Weighted clusters for a compass–Heisenberg-type model on a 1/4-depleted square lattice, K = (−1, −1), J = 0.1

Spins 1/2 with Pauli matrices σ = (X, Y, Z) sit on an infinite square lattice with 1/4 of its sites removed. Its 2D cell has three sites (A1, A2, B), and A2(1,0) is A2 shifted by (1,0) cells. Each cell's four bonds form two symmetry classes:
class 1, K₁ = −1: x-bonds A1–A2, A1–A2(1,0) (making chains)
class 2, K₂ = −1: y-bond A1–B(0,−1); z-bond A2–B (making three-site paths)
H = Σ K σᵞᵢσᵞⱼ + J Σ σᵢ·σⱼ counts each bond once, with J = 0.1. Here γ is the bond's own axis. Bound the ground-state energy per site, e.

Bounds are rounded outwards (lower ones down, upper ones up). Unless stated otherwise, gaps and percentages come from the printed numbers.

Let k₁, k₂ be the means of ⟨σᵞσᵞ⟩ over each class and c₁, c₂ those of ⟨σ·σ⟩ over each class. Then e = −(2/3)k₁ − (2/3)k₂ + (1/15)c₁ + (1/15)c₂. A symmetry that permutes the bonds' axes permutes X, Y and Z with them, by a rotation that includes time reversal if the permutation is odd. One bond is diagonal in Bell states, with levels 0.7, 1.1, −0.9, −0.9. Term by term, e ≥ −(4/3) × 0.9 = −1.2000.

Any state bounds e from above. These repeat a unit along the given cell vectors, perhaps with commuting or disjoint gates on top, so that interval arithmetic can evaluate them on the infinite lattice.
optimized unit | repeated by | e ≤
three unentangled spins | (1,0) (0,1) | −0.6912
three spins with 4 commuting gates exp(−iθSᶻSᶻ), one a bond, in local axes | (1,0) (0,1) | −0.7703
one 15-site cluster | (2,1) (1,−2) | −0.7704
one 9-site cluster joined by one 4-site, one 3-site and one 2-site gate | (2,1) (1,−1) | −0.7771

For Anderson's cluster bound, spread one cell's total couplings, −2 for k₁, −2 for k₂, 0.2 for c₁ and 0.2 for c₂, over the matching terms in a cluster, to make an operator W. Averaged over its symmetry copies, ⟨W⟩ = 3e in the ground state, so e ≥ λ/3 for its lowest eigenvalue λ. The weights can be tuned, and other terms added with weights that cancel over equivalent places, since neither changes that average. These are five of 35 clusters tried with tuned weights, each the best trade-off of bound and simplicity in its size range, except IV, picked as a weaker contrast:
I, A1 with its three neighbours and two further sites: A1, B(0,−1), A2, A2(1,0), B, B(1,0)
II, A1 with its three neighbours and four further sites: A1, B(0,−1), A2, A2(1,0), B, B(1,0), A1(0,1), A1(1,1)
III, B with its two neighbours and eight further sites: B, A2, A1(0,1), A1, A1(−1,0), A2(0,1), A2(1,1), B(0,1), B(0,−1), B(1,1), B(−1,−1)
IV, B with its two neighbours and eight further sites: B, A2, A1(0,1), A1, A1(−1,0), A2(0,1), A2(1,1), A2(1,0), A2(−1,0), A1(1,1), A1(−1,1)
V, A1 with its three neighbours and nine further sites: A1, B(0,−1), A2, A2(1,0), B, B(1,0), A1(0,1), A1(1,1), A2(1,1), A1(1,0), A1(−1,0), B(1,−1), B(−1,−1)

The table has certified lower bounds on e, with the number of free weights in brackets. The gap is from a row's best bound to the best trial state's energy, relative to that energy's magnitude, 0.7771.
cluster | sites | bonds by class | equal weights | tuned weights | added pair terms | added four-site terms | gap | seconds
I | 6 | 2+3 | −0.8386 | −0.8256 (2) | −0.8252 (10) | −0.8252 (18) | 6.2% | 0.2
II | 8 | 2+5 | −0.8999 | −0.8041 (4) | −0.7972 (22) | not run | 2.6% | 0.3
III | 11 | 4+6 | −0.8156 | −0.7913 (2) | −0.7890 (10) | not run | 1.5% | 2
IV | 11 | 8+2 | −0.9031 | −0.8376 (2) | −0.7945 (15) | not run | 2.2% | 3
V | 13 | 6+7 | −0.8160 | −0.7877 (10) | −0.7817 (75)* | not run | 0.59% | 69
A * marks a search that stopped early. On V, tuned weights close 73% of the gap from −0.8160 and added pair terms 15%.

Number the sites of III from 1 to 11. Each row's terms share its weight evenly.
for | terms | equal weight | mean in a ground state of that W | tuned weight
k₁ | 2–4, 2–5, 3–6, 3–7 | −2 | 0.755 | −2
k₂ | 1–2, 1–3 | −2/3 | 0.440 | −1.4
k₂ | 4–9, 5–11, 6–8, 7–10 | −4/3 | 0.625 | −0.6
c₁ | 2–4, 2–5, 3–6, 3–7 | 0.2 | 0.717 | 0.2
c₂ | 1–2, 1–3 | 1/15 | 0.188 | 0.2
c₂ | 4–9, 5–11, 6–8, 7–10 | 2/15 | 0.254 | 0
Equal weights let k₂ be 0.440 on 1–2 but 0.625 on the equivalent 4–9. Tuning gives these two terms the weights −0.70 and −0.15, and both means become 0.488 in a mixture of the tuned W's lowest states. With these rounded weights, interval Cholesky factorization proves W ≥ −2.3748, so e ≥ −0.7916. The table's −0.7913 comes from a separate certificate, with the weights tuned to seven decimals.

That optimum still tells apart operators that the lattice makes equivalent. Added terms equalize the sets (a), (b) and (c) in turn, each the best of up to four tried, using three of the eight further free weights.
set | added terms | mean just before its turn | weight
(a) | Y₂Y₄, Y₂Y₅, Z₃Z₆, Z₃Z₇ | 0.110 | 0.021
(a) | Y₃Y₆, Y₃Y₇, Z₂Z₄, Z₂Z₅ | −0.169 | −0.021
(b) | Y₁Y₂, Z₁Z₃ | 0.368 | 0.039
(b) | Y₆Y₈, Y₇Y₁₀, Z₄Z₉, Z₅Z₁₁ | 0.291 | −0.039
(c) | Y₈Y₁₀, Z₉Z₁₁ | −0.590 | −0.001
(c) | Y₉Y₁₁, Z₈Z₁₀ | 0.736 | 0.001
The six earlier weights are now −2, −1.471, −0.529, 0.2, 0.23, −0.03. With this rounding, W ≥ −2.3677, so e ≥ −0.7893, a gain of 0.0023. With unrounded weights, the three steps bring 66%, 20% and 14% of the gain. The table's −0.7890 comes from a separate certificate, with all ten free weights tuned to seven decimals.

The best lower bound is the table's entry for V with added pair terms, whose certificate isn't printed. So −0.7817 ≤ e ≤ −0.7771, which is 0.0859 to 0.0905 below the unentangled state's −0.6912. Diagonalizing 12 sites with periods (2,0) (1,2) gives an uncertified −0.7795.
uncertified mean | optimum of cluster V | best trial state | difference × coefficient in e
k₁ | 0.7918 | 0.8362 | −0.0296
k₂ | 0.4666 | 0.4019 | 0.0431
c₁ | 0.7661 | 0.8267 | 0.0040
c₂ | 0.0985 | −0.1025 | −0.0134
The last column adds up to 0.0041, which differs from cluster V's gap of 0.0046 as its optimum's means are only approximate.

Retuning cluster III, without added terms, at other values of J gives these bounds, beside its uncertified means:
J | e ≥ | k₁ | k₂ | c₁ | c₂
−0.5 | −1.4370 | 0.89 | 0.32 | 0.94 | 0.94
−0.3 | −1.1911 | 0.85 | 0.40 | 0.91 | 0.89
−0.1 | −0.9621 | 0.78 | 0.50 | 0.84 | 0.77
0.3 | −0.7016 | 0.92 | 0.27 | 0.88 | −0.42
0.5 | −0.6667 | 0.32 | 0.34 | −0.36 | −0.32
0.9 | −1.2935 | −0.31 | −0.54 | −1.42 | −1.68
Used as a trial state at another J, the original ground state has energy e + ((2/3)c₁ + (2/3)c₂)(J − 0.1), which can't be below that row's bound. Since e ≤ −0.7771, J = 0.3 gives (2/3)c₁ + (2/3)c₂ ≥ (−0.7016 + 0.7771)/0.2 ≥ 0.377 and J = −0.1 gives (2/3)c₁ + (2/3)c₂ ≤ (−0.9621 + 0.7771)/(−0.2) ≤ 0.925.